Three-index conditions on a few orbitals: chlorine monofluoride (ClF), (10e, 10o)

The bond length is set to 1.64 Å. H is the Coulomb Hamiltonian of 10 electrons in the 10 natural orbitals of a ¹A₁ CASSCF/cc-pVTZ solution, with 8 inner orbitals (6 a₁, 1 b₁, 1 b₂) kept full. This finite model is defined by its integrals in double precision, and its lower bounds say nothing about the continuum.

Orbitals (C2v labels; main atomic weights; outer means beyond the valence shells):
1 (b₁), 2 (b₂): Cl 3pπ
3 (b₁), 4 (b₂): F 2pπ
5 (a₁): σ; F 2p 66%, Cl 3p 32%
6 (a₁): σ*; Cl 3p 52%, F 2p 27%, non-valence 14%
7 (b₁), 8 (b₂): outer F pπ
9 (a₁), 10 (a₂): outer F dδ

The determinant Φ with occupations |2222200000⟩ lies at −558.8985 hartree. E is H's lowest singlet eigenvalue, in millihartree (mEh) from there, and −E will be called the correlation energy. On which orbitals must T1 and T2′ be imposed to mend the DQG lower bound?

Energy bounds are rounded outwards (lower ones down, upper ones up). The gaps and percentages that follow come from the printed numbers.

⟨H⟩ is linear in the one- and two-electron density matrices (the moments), so its minimum under conditions that every state obeys is a lower bound, here certified in interval arithmetic. The minimizing moments are called the optimum. With annihilators a, occupations n = a†a and their total N, ⟨B†B⟩ ≥ 0 for any linear combination B of monomials aa (D), a†a† (Q) or a†a (G). For aaa (T1) or a†aa (T2), the three-electron terms cancel in ⟨B†B + BB†⟩ ≥ 0. T2′ is ⟨B†B + CC†⟩ ≥ 0, where C is of type a†aa and B adds single annihilators to it. The moments are spin-invariant, and obey the sum rules ⟨X(N − 10)⟩ = ⟨XS_z⟩ = 0 for X = 1 or a†a.

Full CI (4,956 ¹A₁ functions) gives a state Ψ with the leading weights |2222200000⟩ 0.961, |2222020000⟩ 0.015, |2212111000⟩ 0.0054, |2221110100⟩ 0.0054, |2211201100⟩ 0.0040, |2202202000⟩ 0.0022 and occupations 1.999, 1.999, 1.982, 1.982, 1.958, 0.044, 0.015, 0.015, 0.003, 0.003. Ψ proves E ≤ −129.541 and is numerically exact, so a lower bound's gap to that is its own slack. DQG gives E ≥ −137.43 in 0.8 s, a gap of 7.889 mEh, or 6.1% of the correlation energy.

Restricted to k orbitals, T1 and T2′ are matrices with one row for each operator, or k(2k² − k + 1) spin-adapted rows. The DQG optimum, with (uncertified) occupations 1.998, 1.998, 1.981, 1.981, 1.954, 0.049, 0.016, 0.016, 0.004, 0.004, violates them by over 10⁻⁵ on 8 of the 45 pairs, 80 of the 120 triples and 203 of the 210 quadruples of orbitals. An eigenvalue is the least value of a condition's mean square over B with coefficients of norm 1. Each line below adds the conditions on one of the most violated sets to DQG, or on all sets of a size at once, as separate matrices.
orbitals | rows | lowest eigenvalue | E ≥ | DQG gap closed
{7,9} | 14 | −0.00056 | −137.40 | 0.4%
{7,10} | 14 | −0.00056 | −137.40 | 0.4%
{3,5,6} | 48 | −0.0011 | −137.30 | 1.6%
{4,5,6} | 48 | −0.0011 | −137.30 | 1.6%
{5,6,9} | 48 | −0.00082 | −137.41 | 0.3%
{3,5,6,7} | 116 | −0.0019 | −137.04 | 4.9%
{4,5,6,8} | 116 | −0.0019 | −137.04 | 4.9%
{3,4,5,6} | 116 | −0.0016 | −137.13 | 3.8%
{3,5,6,8} | 116 | −0.0013 | −137.26 | 2.2%
all pairs | 630 | – | −137.22 | 2.7%
all triples | 5760 | – | −136.65 | 9.9%

Now grow the best of those quadruples, 4 [F 2pπ], 5 [σ], 6 [σ*] and 8 [outer F pπ], by adding each time the orbital that exposes the lowest eigenvalue. The DQG optimum violates T1 on the set. Take B₁ = a₅↓a₅↑a₄↑, B₂ = a₆↓a₆↑a₄↑ and B₃ = a₈↑a₆↓a₅↑ (braces are anticommutators).
rounded mean of | Ψ | DQG
{B₁†, B₁} = n₄↑n₅↑n₅↓ + (1−n₄↑)(1−n₅↑)(1−n₅↓) = 1 − n₄↑ − n₅↑ − n₅↓ + n₄↑n₅↑ + n₄↑n₅↓ + n₅↑n₅↓ | 0.9673 | 0.9687
{B₂†, B₂} = n₄↑n₆↑n₆↓ + (1−n₄↑)(1−n₆↑)(1−n₆↓) | 0.0217 | 0.0207
{B₃†, B₃} = n₅↑n₆↓n₈↑ + (1−n₅↑)(1−n₆↓)(1−n₈↑) | 0.0060 | 0.0062
{B₁†, B₂} = [n₄↑ + (1−n₄↑)]a†₅↑a†₅↓a₆↓a₆↑ = a†₅↑a†₅↓a₆↓a₆↑ | −0.1226 | −0.1296
{B₁†, B₃} = −[n₅↑ + (1−n₅↑)]a†₄↑a†₅↓a₈↑a₆↓ = −a†₄↑a†₅↓a₈↑a₆↓ | 0.0407 | 0.0426
{B₂†, B₃} = −[n₆↓ + (1−n₆↓)]a†₄↑a†₆↑a₈↑a₅↑ = −a†₄↑a†₆↑a₈↑a₅↑ | −0.0092 | −0.0101
For B = B₁ + 9B₂ + 8B₃, the last column gives ⟨B†B + BB†⟩ = 0.9687 + 81×0.0207 + 64×0.0062 − 18×0.1296 + 16×0.0426 − 144×0.0101 = −0.0634, against 0.2286 in Ψ.
The DQG optimum violates T2′ on the set. Take B₁ = a†₅↓a₈↓a₅↑ and B₂ = a†₄↑a₆↑a₅↑.
rounded mean of | Ψ | DQG
{B₁†, B₁} = n₅↑(1−n₅↓)n₈↓ + (1−n₅↑)n₅↓(1−n₈↓) = n₅↓ − n₅↑n₅↓ + n₅↑n₈↓ − n₅↓n₈↓ | 0.0051 | 0.0053
{B₂†, B₂} = (1−n₄↑)n₅↑n₆↑ + n₄↑(1−n₅↑)(1−n₆↑) | 0.0007 | −0.0001
{B₁†, B₂} = −[n₅↑ + (1−n₅↑)]a†₄↑a†₈↓a₆↑a₅↓ = −a†₄↑a†₈↓a₆↑a₅↓ | 0.0008 | 0.0016
The last column's −0.0001 for B₂ is already impossible, and the cross term makes it worse. For B = B₁ − 3B₂, ⟨B†B + BB†⟩ = 0.0053 − 9×0.0001 − 6×0.0016 = −0.0052, against 0.0066 in Ψ. With 116 rows on {4,5,6,8} (0.9 s), E ≥ −137.04: 4.9% of the DQG gap is closed.

Adding orbital 1, 2, 3, 7, 9 or 10 would expose an eigenvalue of −0.00055, −0.00094, −0.0020, −0.00087, −0.00089 or −0.00082, so 3 [F 2pπ] is next. The previous optimum violates T1 on the enlarged set. Take B₁ = a₆↓a₅↑a₃↑ and B₂ = a₆↑a₅↑a₃↓.
rounded mean of | Ψ | optimum
{B₁†, B₁} = n₃↑n₅↑n₆↓ + (1−n₃↑)(1−n₅↑)(1−n₆↓) = 1 − n₃↑ − n₅↑ − n₆↓ + n₃↑n₅↑ + n₃↑n₆↓ + n₅↑n₆↓ | 0.00557 | 0.00487
{B₂†, B₂} = n₃↓n₅↑n₆↑ + (1−n₃↓)(1−n₅↑)(1−n₆↑) | 0.00089 | 0.00017
{B₁†, B₂} = [n₅↑ + (1−n₅↑)]a†₃↑a†₆↓a₆↑a₃↓ = a†₃↑a†₆↓a₆↑a₃↓ | 0.00050 | 0.00178
In the last column the cross term's size exceeds the Cauchy–Schwarz limit √(0.00487×0.00017) = 0.00091. For B = B₁ − 2B₂, ⟨B†B + BB†⟩ = 0.00487 + 4×0.00017 − 4×0.00178 = −0.00157, against 0.00713 in Ψ.
The previous optimum violates T2′ on the enlarged set. Take B₁ = a†₄↓a₅↑a₄↑, B₂ = a†₃↓a₅↑a₃↑ and B₃ = a†₆↓a₆↑a₅↑.
rounded mean of | Ψ | optimum
{B₁†, B₁} = n₄↑(1−n₄↓)n₅↑ + (1−n₄↑)n₄↓(1−n₅↑) = n₄↓ − n₄↑n₄↓ + n₄↑n₅↑ − n₄↓n₅↑ | 0.00504 | 0.00428
{B₂†, B₂} = n₃↑(1−n₃↓)n₅↑ + (1−n₃↑)n₃↓(1−n₅↑) | 0.00504 | 0.00393
{B₃†, B₃} = n₅↑n₆↑(1−n₆↓) + (1−n₅↑)(1−n₆↑)n₆↓ | 0.00039 | 0.00080
{B₁†, B₂} = [n₅↑ + (1−n₅↑)]a†₃↓a†₄↑a₄↓a₃↑ = a†₃↓a†₄↑a₄↓a₃↑ | −0.00033 | −0.00084
{B₁†, B₃} = −[n₅↑ + (1−n₅↑)]a†₄↑a†₆↓a₆↑a₄↓ = −a†₄↑a†₆↓a₆↑a₄↓ | −0.00050 | −0.00088
{B₂†, B₃} = −[n₅↑ + (1−n₅↑)]a†₃↑a†₆↓a₆↑a₃↓ = −a†₃↑a†₆↓a₆↑a₃↓ | −0.00050 | −0.00178
For B = B₁ + B₂ + 3B₃, the last column gives ⟨B†B + BB†⟩ = 0.00428 + 0.00393 + 9×0.00080 − 2×0.00084 − 6×0.00088 − 6×0.00178 = −0.00223, against 0.00693 in Ψ. With 230 rows on {3,4,5,6,8} (1 s), E ≥ −136.83: 7.6% of the DQG gap is closed.

Adding orbital 1, 2, 7, 9 or 10 would expose an eigenvalue of −0.00064, −0.0010, −0.0019, −0.00086 or −0.00090, so 7 [outer F pπ] is next. The previous optimum violates T1 on the enlarged set. For B = a₇↑a₄↓a₃↑, {B†, B} = n₃↑n₄↓n₇↑ + (1−n₃↑)(1−n₄↓)(1−n₇↑) = 1 − n₃↑ − n₄↓ − n₇↑ + n₃↑n₄↓ + n₃↑n₇↑ + n₄↓n₇↑ has the mean 0.0006 in Ψ, but −0.0004 in that optimum.
The previous optimum violates T2′ on the enlarged set. For B = a†₈↓a₇↑a₃↑, {B†, B} = n₃↑n₇↑(1−n₈↓) + (1−n₃↑)(1−n₇↑)n₈↓ = n₈↓ + n₃↑n₇↑ − n₃↑n₈↓ − n₇↑n₈↓ has the mean 0.0002 in Ψ, but −0.0005 in that optimum. With 402 rows on {3,4,5,6,7,8} (1.2 s), E ≥ −135.56: 24% of the DQG gap is closed.

Adding orbital 1, 2, 9 or 10 would expose an eigenvalue of −0.0012, −0.0012, −0.00083 or −0.00083, so 1 [Cl 3pπ] is next. With 644 rows on {1,3,4,5,6,7,8} (1.7 s), E ≥ −134.50: 37% of the DQG gap is closed.

Adding orbital 2, 9 or 10 would expose an eigenvalue of −0.0016, −0.00087 or −0.00072, so 2 [Cl 3pπ] is next. With 968 rows on {1,2,3,4,5,6,7,8} (4.0 s), E ≥ −132.33: 65% of the DQG gap is closed.

Adding orbital 9 or 10 would expose an eigenvalue of −0.00045 or −0.00045, so 9 [outer F dδ] is next. With 1,386 rows on {1,2,3,4,5,6,7,8,9} (7.1 s), E ≥ −131.89: 70% of the DQG gap is closed.

Orbital 10 [outer F dδ] comes last. With 1,910 rows on {1,2,3,4,5,6,7,8,9,10} (15 s), E ≥ −129.810: 97% of the DQG gap is closed, and 0.269 mEh (0.21% of the correlation energy) is left.

So 8 of the 10 orbitals, with 51% of the rows, bring 67% of what all 10 gain.